Is the CCSD density matrix that of any state? Singlet m-benzyne (C₆H₄) with C4–H2 and C6–H4 at 1.8 Å, (10e, 10o)

The model geometry, chosen for the singlet, is planar C2v, with these bond lengths in Å: C1–C2, C2–C3 1.35; C1–C6, C3–C4 1.36; C4–C5, C5–C6 1.39; C2–H1 1.07; C4–H2, C6–H4 1.08; C5–H3 1.08. Angles: C3–C4–C5 114°, C6–C5–C4 112°, H2–C4–C5 124°. From there C4–H2 and C6–H4 are set to 1.8 Å, the pieces moving rigidly. H is the Coulomb Hamiltonian of 10 electrons in the 10 natural orbitals of a ¹A₁ CASSCF/6-31G solution, with 15 inner orbitals (9 a₁, 1 a₂, 1 b₁, 4 b₂) kept full. This finite model is defined by its integrals in double precision, and its lower bounds say nothing about the continuum.

Orbitals (C2v labels; main atomic weights):
1 (a₁): σ(C4–C5, C5–C6); C4/C6 2p 35%, C5 2s 28%, C5 2p 20%
2 (b₂): σ(C4–C5, C5–C6); C5 2p 48%, C4/C6 2p 31%
3 (b₁): π(C4–C5, C5–C6); C5 2p 47%, C4/C6 2p 45%
4 (a₁): σ(C4–H2, C6–H4); H2/H4 1s 48%, C4/C6 2p 36%
5 (b₂): σ(C4–H2, C6–H4); H2/H4 1s 49%, C4/C6 2p 42%
6 (a₁): σ*(C4–H2, C6–H4); H2/H4 1s 52%, C4/C6 2p 27%
7 (b₂): σ*(C4–H2, C6–H4); H2/H4 1s 51%, C4/C6 2p 38%
8 (b₁): π*(C4–C5, C5–C6); C5 2p 52%, C4/C6 2p 38%
9 (b₂): σ*(C4–C5, C5–C6); C5 2p 47%, C4/C6 2p 26%
10 (a₁): σ*(C4–C5, C5–C6); C5 2s 36%, C4/C6 2p 34%

The determinant Φ with occupations |2222200000⟩ lies at −228.9964 hartree. E is H's lowest singlet eigenvalue, in millihartree (mEh) from there, and −E will be called the correlation energy. Which positivity conditions do the CCSD moments break, and does that take the CCSD energy below E?

Energy bounds are rounded outwards (lower ones down, upper ones up), and the Hartree–Fock, MP2, CCSD and CCSD(T) energies towards E. The bounds' gaps, and the percentages that follow, come from the printed numbers.

⟨H⟩ is linear in the one- and two-electron density matrices (the moments), so its minimum under conditions that every state obeys is a lower bound, here certified in interval arithmetic. The minimizing moments are called the optimum. With annihilators a, occupations n = a†a and their total N, ⟨B†B⟩ ≥ 0 for any linear combination B of monomials aa (D), a†a† (Q) or a†a (G). For aaa (T1) or a†aa (T2), the three-electron terms cancel in ⟨B†B + BB†⟩ ≥ 0. The moments are spin-invariant, and obey the sum rules ⟨X(N − 10)⟩ = ⟨XS_z⟩ = 0 for X = 1 or a†a.

Full CI (5,068 ¹A₁ functions) gives a state Ψ with the leading weights |2222200000⟩ 0.841, |2221111000⟩ 0.059, |2222002000⟩ 0.016, |2220220000⟩ 0.016, |2222020000⟩ 0.014, |2220202000⟩ 0.013. Ψ proves E ≤ −155.115 and is numerically exact, so a lower bound's gap to that is its own slack. MP2, CCSD (iterated from the CISD amplitudes) and CCSD(T) are floating-point values for the same H, on the restricted Hartree–Fock solution that Φ relaxes to. Its HOMO–LUMO gap is 0.57 hartree. In mEh from Φ, it lies at −0.322, MP2 at −102.506, CCSD at −153.937 and CCSD(T) at −154.817.

The CCSD moments are symmetrized matrix elements between its left (Λ) and right states. They obey the sum rules and give its energy, but since the two states differ, squares need not be positive. Like the optima, they are uncertified. In this selection, n with no arrow counts both spins, and S is an orbital's spin.
rounded mean of | Ψ | CCSD | DQG+T1+T2 | DQG
n₁ | 1.985 | 1.985 | 1.985 | 1.981
n₂ | 1.981 | 1.982 | 1.981 | 1.978
n₃ | 1.964 | 1.965 | 1.963 | 1.953
n₄ | 1.869 | 1.870 | 1.868 | 1.864
n₅ | 1.865 | 1.867 | 1.865 | 1.862
n₆ | 0.135 | 0.133 | 0.135 | 0.141
n₇ | 0.132 | 0.131 | 0.133 | 0.136
n₈ | 0.037 | 0.035 | 0.037 | 0.047
n₉ | 0.017 | 0.016 | 0.017 | 0.021
n₁₀ | 0.016 | 0.016 | 0.016 | 0.018
a†₇↑a†₇↓a₅↓a₅↑ | −0.129 | −0.128 | −0.129 | −0.136
a†₆↑a†₆↓a₄↓a₄↑ | −0.127 | −0.127 | −0.128 | −0.131
a†₆↑a†₆↓a₅↓a₅↑ | −0.121 | −0.120 | −0.120 | −0.112
S₄·S₅ | −0.045 | −0.048 | −0.045 | −0.045
S₃·S₈ | −0.007 | −0.006 | −0.006 | −0.006

An eigenvalue is the least value of a condition's mean square over B with coefficients of norm 1. For the CCSD moments:
condition | eigenvalue | its operator B
D | −0.00009 | 0.65 a₇↓a₇↑ − 0.48 a₈↓a₈↑ − 0.32 a₁₀↓a₆↑ + 0.32 a₁₀↑a₆↓ + 0.19 a₆↓a₆↑ + …
Q | −0.00011 | 0.70 a†₄↑a†₄↓ − 0.57 a†₃↑a†₃↓ + 0.26 a†₂↑a†₅↓ − 0.26 a†₂↓a†₅↑ + 0.11 a†₆↑a†₆↓ + …
G | −0.00026 | 0.46 a†₄↑a₇↑ + 0.46 a†₄↓a₇↓ − 0.37 a†₅↑a₆↑ − 0.37 a†₅↓a₆↓ + 0.22 a†₂↑a₁₀↑ + …
T1 | above −10⁻⁵ | –
T2 | −0.0012 | 0.34 n₇↑a₅↑ + 0.32 n₇↓a₅↑ + 0.29 n₆↓a₅↑ + 0.29 n₆↑a₅↑ − 0.23 a†₆↑a₇↑a₄↑ + …

CCSD violates D, for example on orbitals 3 [π(C4–C5, C5–C6)], 8 [π*(C4–C5, C5–C6)] and 10 [σ*(C4–C5, C5–C6)]. Take B₁ = a₃↓a₃↑, B₂ = a₈↓a₈↑ and B₃ = a₁₀↓a₁₀↑.
rounded mean of | Ψ | CCSD
B₁†B₁ = n₃↑n₃↓ | 0.975459 | 0.976199
B₂†B₂ = n₈↑n₈↓ | 0.011853 | 0.011335
B₃†B₃ = n₁₀↑n₁₀↓ | 0.002763 | 0.002655
B₁†B₂ = a†₃↑a†₃↓a₈↓a₈↑ | −0.105175 | −0.104013
B₁†B₃ = a†₃↑a†₃↓a₁₀↓a₁₀↑ | −0.010739 | −0.010827
B₂†B₃ = a†₈↑a†₈↓a₁₀↓a₁₀↑ | 0.002004 | 0.002001
For B = 2B₁ + 19B₂ − 6B₃, the last column gives ⟨B†B⟩ = 4×0.976199 + 361×0.011335 + 36×0.002655 − 76×0.104013 + 24×0.010827 − 228×0.002001 = −0.009057, against 0.087761 in Ψ.

CCSD violates Q, for example on orbitals 1 [σ(C4–C5, C5–C6)], 3 [π(C4–C5, C5–C6)] and 8 [π*(C4–C5, C5–C6)]. Take B₁ = a†₈↑a†₈↓, B₂ = a†₃↑a†₃↓ and B₃ = a†₁↑a†₁↓.
rounded mean of | Ψ | CCSD
B₁†B₁ = (1−n₈↑)(1−n₈↓) = 1 − n₈↑ − n₈↓ + n₈↑n₈↓ | 0.97534 | 0.97609
B₂†B₂ = (1−n₃↑)(1−n₃↓) = 1 − n₃↑ − n₃↓ + n₃↑n₃↓ | 0.01173 | 0.01123
B₃†B₃ = (1−n₁↑)(1−n₁↓) = 1 − n₁↑ − n₁↓ + n₁↑n₁↓ | 0.00262 | 0.00251
B₁†B₂ = a₈↓a₈↑a†₃↑a†₃↓ = a†₃↑a†₃↓a₈↓a₈↑ | −0.10518 | −0.10401
B₁†B₃ = a₈↓a₈↑a†₁↑a†₁↓ = a†₁↑a†₁↓a₈↓a₈↑ | −0.01550 | −0.01526
B₂†B₃ = a₃↓a₃↑a†₁↑a†₁↓ = a†₁↑a†₁↓a₃↓a₃↑ | 0.00232 | 0.00230
For B = B₁ + 10B₂ − 3B₃, the last column gives ⟨B†B⟩ = 0.97609 + 100×0.01123 + 9×0.00251 − 20×0.10401 + 6×0.01526 − 60×0.00230 = −0.00496, against 0.02212 in Ψ.

CCSD violates G, for example on orbitals 4, 5 [σ(C4–H2, C6–H4)] and 6, 7 [σ*(C4–H2, C6–H4)]. Take B₁ = a†₇↑a₄↓, B₂ = a†₆↑a₅↓ and B₃ = a†₄↑a₇↓.
rounded mean of | Ψ | CCSD
B₁†B₁ = n₄↓(1−n₇↑) = n₄↓ − n₄↓n₇↑ | 0.901869 | 0.900778
B₂†B₂ = n₅↓(1−n₆↑) = n₅↓ − n₅↓n₆↑ | 0.900063 | 0.898983
B₃†B₃ = (1−n₄↑)n₇↓ = n₇↓ − n₄↑n₇↓ | 0.033598 | 0.030867
B₁†B₂ = a†₄↓a₇↑a†₆↑a₅↓ = −a†₄↓a†₆↑a₇↑a₅↓ | −0.029796 | −0.031495
B₁†B₃ = a†₄↓a₇↑a†₄↑a₇↓ = −a†₄↑a†₄↓a₇↓a₇↑ | 0.115661 | 0.115158
B₂†B₃ = a†₅↓a₆↑a†₄↑a₇↓ = −a†₄↑a†₅↓a₇↓a₆↑ | −0.125479 | −0.124522
For B = 8B₁ − 9B₂ − 66B₃, the last column gives ⟨B†B⟩ = 64×0.900778 + 81×0.898983 + 4356×0.030867 + 144×0.031495 − 1056×0.115158 − 1188×0.124522 = −0.079637, against 10.061163 in Ψ.

The lower bounds L are:
conditions | L | gap over −E | seconds
DQ | −2051.052 | 1222% | 0.5
DQG | −167.090 | 7.7% | 0.8
DQG+T1 | −160.103 | 3.2% | 1.9
DQG+T1+T2 | −155.512 | 0.26% | 12
Each comes with an identity ⟨H⟩ − L = a sum of squares, which holds for any moments that obey the sum rules. Split by condition, the certificates found give, in mEh:
certificate | moments | D | Q | G | T1 | T2 | rounding | ⟨H⟩ − L
DQ | Ψ | 932.416 | 963.521 | – | – | – | 0.000 | 1895.937
DQ | CCSD | 933.935 | 963.181 | – | – | – | −0.001 | 1897.115
DQG | Ψ | 1.338 | 1.119 | 9.517 | – | – | 0.001 | 11.975
DQG | CCSD | 1.291 | 1.104 | 10.758 | – | – | 0.000 | 13.153
DQG+T1 | Ψ | 0.227 | 0.071 | 2.021 | 2.668 | – | 0.001 | 4.988
DQG+T1 | CCSD | 0.186 | 0.081 | 3.218 | 2.682 | – | −0.001 | 6.166
DQG+T1+T2 | Ψ | 0.002 | 0.008 | 0.154 | 0.001 | 0.232 | 0.000 | 0.397
DQG+T1+T2 | CCSD | 0.007 | 0.012 | 0.535 | 0.001 | 1.020 | 0.000 | 1.575

CCSD is at least 1.178 mEh above E (about 0.76% of −E), although no state has its moments. CCSD(T) is at least 0.298 mEh above E (about 0.19% of −E). MP2 is at least 52.609 mEh above E (about 34% of −E).